13 repelling beads joined by 15 springs

Classical beads a to m move in a plane. Each of the springs ab, bc, bh, bk, cd, ce, ef, ek, em, fg, fl, gh, gj, gk, hi has the energy r²/2, and each of the 78 pairs of beads adds −ln r, r being their distance. Springs can cross. Enclose the lowest energy E₀.

Bounds are rounded outwards (lower ones down, upper ones up), the best c down, and energies in other dimensions up. Gaps come from the printed bounds.

For any w > 0, −ln r ≥ m(w) − wr²/2 with m = (1 + ln w)/2, and equality at w = 1/r². Giving each pair a weight w leaves Σ m(w) plus a quadratic form in the positions, with the matrix Ω = L − L(w), where L is the springs' graph Laplacian and L(w) that of the weights. So Ω ⪰ 0 proves E₀ ≥ Σ m(w).

Equal weights. The degrees are 1, 4, 3, 1, 4, 3, 4, 3, 1, 1, 3, 1, 1, and det(λ − L) = λ(λ⁴ − 9λ³ + 24λ² − 20λ + 5)²(λ⁴ − 12λ³ + 45λ² − 62λ + 26). Its lowest nonzero root, 0.4755, must cover the eigenvalue 13w of L(w), so w = 0.03657 (rounded down) and E₀ ≥ −90.04.

Paths. There are 15, 24, 24, 12, 3 pairs at graph distances D = 1, 2, 3, 4, 5. Try w = c/D². By Cauchy–Schwarz a pair's r² is at most D times the sum of r² along a shortest path, so it loads each spring there by c/D, shared equally among such paths. The loads, divided by c, are
bc bh ce ef fg gh: 1 + 4/2 + (11/2)/3 + (7/2)/4 + 1/5 = 5.9083
ab bk ek em gj gk: 1 + 3/2 + 4/3 + 3/4 + 1/5 = 4.7833
cd fl hi: 1 + 2/2 + 5/3 + 3/4 + 1/5 = 4.6167
Loads up to 1 keep Ω ⪰ 0, so c ≈ 0.1693. The unrounded c gives m ≈ −0.3882, −1.0813, −1.4868, −1.7745, −1.9976 and E₀ ≥ −94.75. Testing Ω directly allows c = 0.2514, for −79.32.

Free weights. E is convex in the Gram matrix of the beads, so its minimum in 12 dimensions is easy to find, and its unrounded distances give the best w, here rounded down.
pairs | D | r | w | m
ab em gj | 1 | 2.115 | 0.223 | −0.25029
bc bh ce ef fg gh | 1 | 2.532 | 0.155 | −0.43217
bk ek gk | 1 | 2.071 | 0.233 | −0.22836
cd fl hi | 1 | 2.101 | 0.226 | −0.24361
ac ah cm fj fm hj | 2 | 3.698 | 0.0731 | −0.80796
ak jk km | 2 | 4.186 | 0.057 | −0.93235
bd bi de el gi gl | 2 | 4.282 | 0.0545 | −0.95478
be bg eg | 2 | 3.588 | 0.0776 | −0.77809
cf ch fh | 2 | 4.889 | 0.0418 | −1.08743
ck fk hk | 2 | 2.823 | 0.125 | −0.53972
ad ai dm ij jl lm | 3 | 4.600 | 0.0472 | −1.02668
ae ag bj bm ej gm | 3 | 5.521 | 0.0328 | −1.20866
bf cg eh | 3 | 4.894 | 0.0417 | −1.08863
ci cl df dh fi hl | 3 | 6.791 | 0.0216 | −1.41753
dk ik kl | 3 | 4.924 | 0.0412 | −1.09466
af cj hm | 4 | 7.009 | 0.0203 | −1.44857
aj am jm | 4 | 7.250 | 0.019 | −1.48166
bl dg ei | 4 | 6.995 | 0.0204 | −1.44611
di dl il | 4 | 8.529 | 0.0137 | −1.64518
al dj im | 5 | 9.110 | 0.012 | −1.71142
Ω has the diagonal 0.344, 2.842, 2.004, 0.426, 2.842, 2.004, 2.842, 2.004, 0.426, 0.344, 1.631, 0.426, 0.344, and exact elimination finds only the positive pivots 0.344, 1.08, 1.56, 0.1, 1.51, 1.67, 2.38, 1.21, 0.05, 0.05, 0.005, 0.004. So E₀ ≥ −77.015. Weights of 14 digits (0.01 s) give −76.933625, and with the best of 150 descents in 2D,
−76.933625 ≤ E₀ ≤ −76.933624.

Relative to the spring energy, which the virial theorem fixes at 39, the gap is 34% with equal weights, 46% with paths, 6.1% with the best c and under 0.0001% with free weights. The relaxed optimum spans 2 dimensions (numerically), with Σx² = 81.0, 81.0 along its principal axes. In 1D the best found is −41.036.